Free energy of the repulsive lattice gas on the bisected hexagonal lattice with two types of bond

The infinite bisected hexagonal lattice has sites A to F in each cell (x,y). With a bare letter meaning cell 0, the bonds of type 1 are the translates of A–B, A–C, A–F(0,−1), B–D(−1,0), B–E, B–E(0,−1), C–D, C–E, C–E(1,−1), D–F, E–F and E–F(−1,0); those of type 2 are the translates of A–E, A–E(0,−1), A–E(1,−1), D–E, D–E(1,0) and D–E(1,−1). Each site holds n = 0 or 1 particles. The Boltzmann weight has a factor (1/10)^(nᵢnⱼ) for each bond of type 1, (3/5)^(nᵢnⱼ) for each bond of type 2 and 2^nᵢ for each site. Z sums these weights on a box of N sites with free boundaries. Bound p = lim (ln Z)/N, which is −βf per site.

Bounds are rounded outwards (lower ones down, upper ones up). Gaps and percentages come from the printed numbers.

Give the states 0, 1 independent probabilities (35/36, 1/36) on A and D; (4/11, 7/11) on B, C and F; (1, 0) on E. By Gibbs–Bogoliubov, p is at least any state's entropy plus its mean log weight, here 0.37005 + 0.01768 ln(1/10) + 0.32744 ln 2, so p ≥ 0.5563.

Order the sites by y, then x, then letter, and write the weight as a product of one factor W per site, which depends on that site and on a few earlier ones, its shield. Summing over the last site turns its W into a number R(shield), and so on backwards, so each site multiplies Z by between min R and max R. Moving a positive factor from some sites in one W to their translates in another leaves p unchanged, and can make R more even. Each site is numbered 0, and its shield 1, 2, … is the first k of its list, but always includes those before the semicolon, with which it interacts.
A: E(1,−1), F(0,−1), E(0,−1); D(−1,0), F(−1,0), E(−1,0), E(2,−1), F(1,−1), E(3,−1)
B: A, D(−1,0), E(0,−1); F(−1,0), E(1,−1), E(−1,0), E(2,−1), F(1,−1), E(−2,0)
C: A, E(1,−1); F(−1,0), B, D(−1,0), E(−1,0), E(2,−1), F(1,−1), E(3,−1)
D: C, E(1,−1); F(−1,0), B, A, D(−1,0), E(2,−1), F(1,−1), E(−1,0)
E: D, C, B, A, F(−1,0), D(−1,0); E(−1,0), E(2,−1), E(1,−1)
F: E, D; E(2,−1), E(1,−1), F(1,−1), E(3,−1), F(2,−1), E(−1,0), F(−1,0)

With nothing moved, only the sites that interact with site 0 matter.
A: W = (1/10)^(n₀n₂) · (3/5)^(n₀n₁ + n₀n₃) · 2^n₀, so R(000) = 1 + 2 = 3, R(001) = R(100) = 1 + 6/5 = 11/5, R(010) = 1 + 1/5 = 6/5, R(011) = R(110) = 1 + 3/25 = 28/25, R(101) = 1 + 18/25 = 43/25, R(111) = 1 + 9/125 = 134/125.
B: W = (1/10)^(n₀n₁ + n₀n₂ + n₀n₃) · 2^n₀, so R(000) = 1 + 2 = 3, R(001) = R(010) = R(100) = 1 + 1/5 = 6/5, R(011) = R(101) = R(110) = 1 + 1/50 = 51/50, R(111) = 1 + 1/500 = 501/500.
C: W = (1/10)^(n₀n₁ + n₀n₂) · 2^n₀, so R(00) = 1 + 2 = 3, R(01) = R(10) = 1 + 1/5 = 6/5, R(11) = 1 + 1/50 = 51/50.
D: W = (1/10)^(n₀n₁) · (3/5)^(n₀n₂) · 2^n₀, so R(00) = 1 + 2 = 3, R(01) = 1 + 6/5 = 11/5, R(10) = 1 + 1/5 = 6/5, R(11) = 1 + 3/25 = 28/25.
E: W = (1/10)^(n₀n₂ + n₀n₃ + n₀n₅) · (3/5)^(n₀n₁ + n₀n₄ + n₀n₆) · 2^n₀. The 64 sums run from R(111111) = 1 + 0.0004 ≈ 1.000 to R(000000) = 1 + 2.000 = 3.000.
F: W = (1/10)^(n₀n₁ + n₀n₂) · 2^n₀, so R(00) = 1 + 2 = 3, R(01) = R(10) = 1 + 1/5 = 6/5, R(11) = 1 + 1/50 = 51/50.
Hence, rounding outwards, 134/125 × 501/500 × 51/50 × 28/25 × 1.000 × 51/50 ≤ e^(6p) ≤ 3 × 3 × 3 × 3 × 3.000 × 3, and 0.037 ≤ p ≤ 1.099.

At k = 2, move factors from 1 of B to 0 of A; 2 of B to 0 of D; 3 of B to 0 of E; 1 of C to 0 of A; 2 of C to 0 of E; 2 of F to 0 of D; 1 of F to 0 of E; 2,3 of B to 0,2 of D; 1,2 of C to 0,1 of A and 1,2 of F to 0,1 of E.
A: W = (1/10)^(n₀n₂) · (3/5)^(n₀n₁ + n₀n₃) · 2^n₀ · (5/8)^n₀ · (2/5)^n₀ · (13/6)^(n₀n₁), so R(000) = 1.500, R(001) = 1.300, R(010) = 1.050, R(011) = 1 + 0.030 = 1.030, R(100) = 1 + 0.650 = 1.650, R(101) = 1.390, R(110) = 1.065, R(111) = 1.039.
B: W = (1/10)^(n₀n₁ + n₀n₂ + n₀n₃) · 2^n₀ · (8/5)^n₁ · (11/6)^n₂ · (5/3)^(−n₂n₃ + n₃), so R(000) = 1 + 2 = 3, R(001) = 2, R(010) = 11/5, R(011) = 11/6 + 11/300 = 187/100, R(100) = 48/25, R(101) = 68/25, R(110) = 374/125, R(111) = 1837/625.
C: W = (1/10)^(n₀n₁ + n₀n₂) · 2^n₀ · (5/2)^(n₁ + n₂) · (6/13)^(n₁n₂), so R(00) = R(01) = R(10) = 1 + 2 = 3, R(11) = 75/26 + 3/52 = 153/52.
D: W = (1/10)^(n₀n₁) · 2^n₀ · (6/11)^n₀ · (2/5)^n₀, so R(00) = R(01) = 1 + 24/55 = 79/55, R(10) = R(11) = 1 + 12/275 = 287/275.
E: W = (1/10)^(n₀n₂ + n₀n₃ + n₀n₅) · (3/5)^(n₀ + n₀n₁ + n₀n₄ + n₀n₆) · 2^n₀ · (2/5)^(2n₀) · (13/6)^(n₀n₁). The 64 sums run from R(011111) = 1 + 7×10⁻⁵ ≈ 1.000 to R(100000) = 1 + 0.250 = 1.250.
F: W = (1/10)^(n₀n₁ + n₀n₂) · 2^n₀ · (5/2)^(n₁ + n₂) · (6/13)^(n₁n₂), so R(00) = R(01) = R(10) = 1 + 2 = 3, R(11) = 75/26 + 3/52 = 153/52.
Hence, rounding outwards, 1.030 × 187/100 × 153/52 × 287/275 × 1.000 × 153/52 ≤ e^(6p) ≤ 1.650 × 3 × 3 × 79/55 × 1.250 × 3, and 0.476 ≤ p ≤ 0.731.

Next, arbitrary moved factors are optimized for each side separately, the lower one by a local search. The upper bound is then the Markov entropy decomposition, which replaces the entropy per site by that of a site given its shield. Gaps are relative to Δ = p + 0.2393, the gain over uniformly random states, which is 0.841 at the midpoint of the best bounds.
k | shield states | p ≥ | p ≤ | gap/Δ | time
2 | 92 | 0.593 | 0.629 | 4.3% | 0.4 s
3 | 104 | 0.593 | 0.625 | 3.8% | 0.4 s
4 | 144 | 0.5989 | 0.6080 | 1.1% | 0.4 s
5 | 224 | 0.6000 | 0.6069 | 0.82% | 0.5 s
6 | 384 | 0.6000 | 0.6068 | 0.81% | 0.7 s
7 | 768 | 0.6000 | 0.6067 | 0.80% | 2 s
8 | 1,536 | 0.6000 | 0.6038 | 0.45% | 9 s
9 | 3,072 | 0.6000 | 0.6035 | 0.42% | 36 s

The Bethe approximation, 0.6045, lies 0.12% of Δ above the best upper bound. At k = 6, the upper bound is 1.099 with nothing moved, 0.6998 with one-site factors, 0.6093 with pairs, 0.6069 with triples and 0.6068 with four-site factors, as with all factors.

The local distribution that attains the k = 9 upper bound has, uncertified, ⟨nᵢnⱼ⟩ = 0.012 on type 1, ⟨nᵢnⱼ⟩ = 0.009 on type 2 and ⟨nᵢ⟩ = 0.308, against 0.009, 0 and 0.327 in the product state. With the weight 2^(nᵢ) changed to w^(nᵢ), the bounds on p are these.
w | product state ≥ | k = 6 ≥ | k = 6 ≤
5/4 | 0.415 | 0.460 | 0.472
3/2 | 0.466 | 0.508 | 0.522
5/3 | 0.498 | 0.538 | 0.552
2 | 0.556 | 0.6000 | 0.6068
5/2 | 0.632 | 0.665 | 0.679
3 | 0.698 | 0.728 | 0.742
5 | 0.901 | 0.920 | 0.934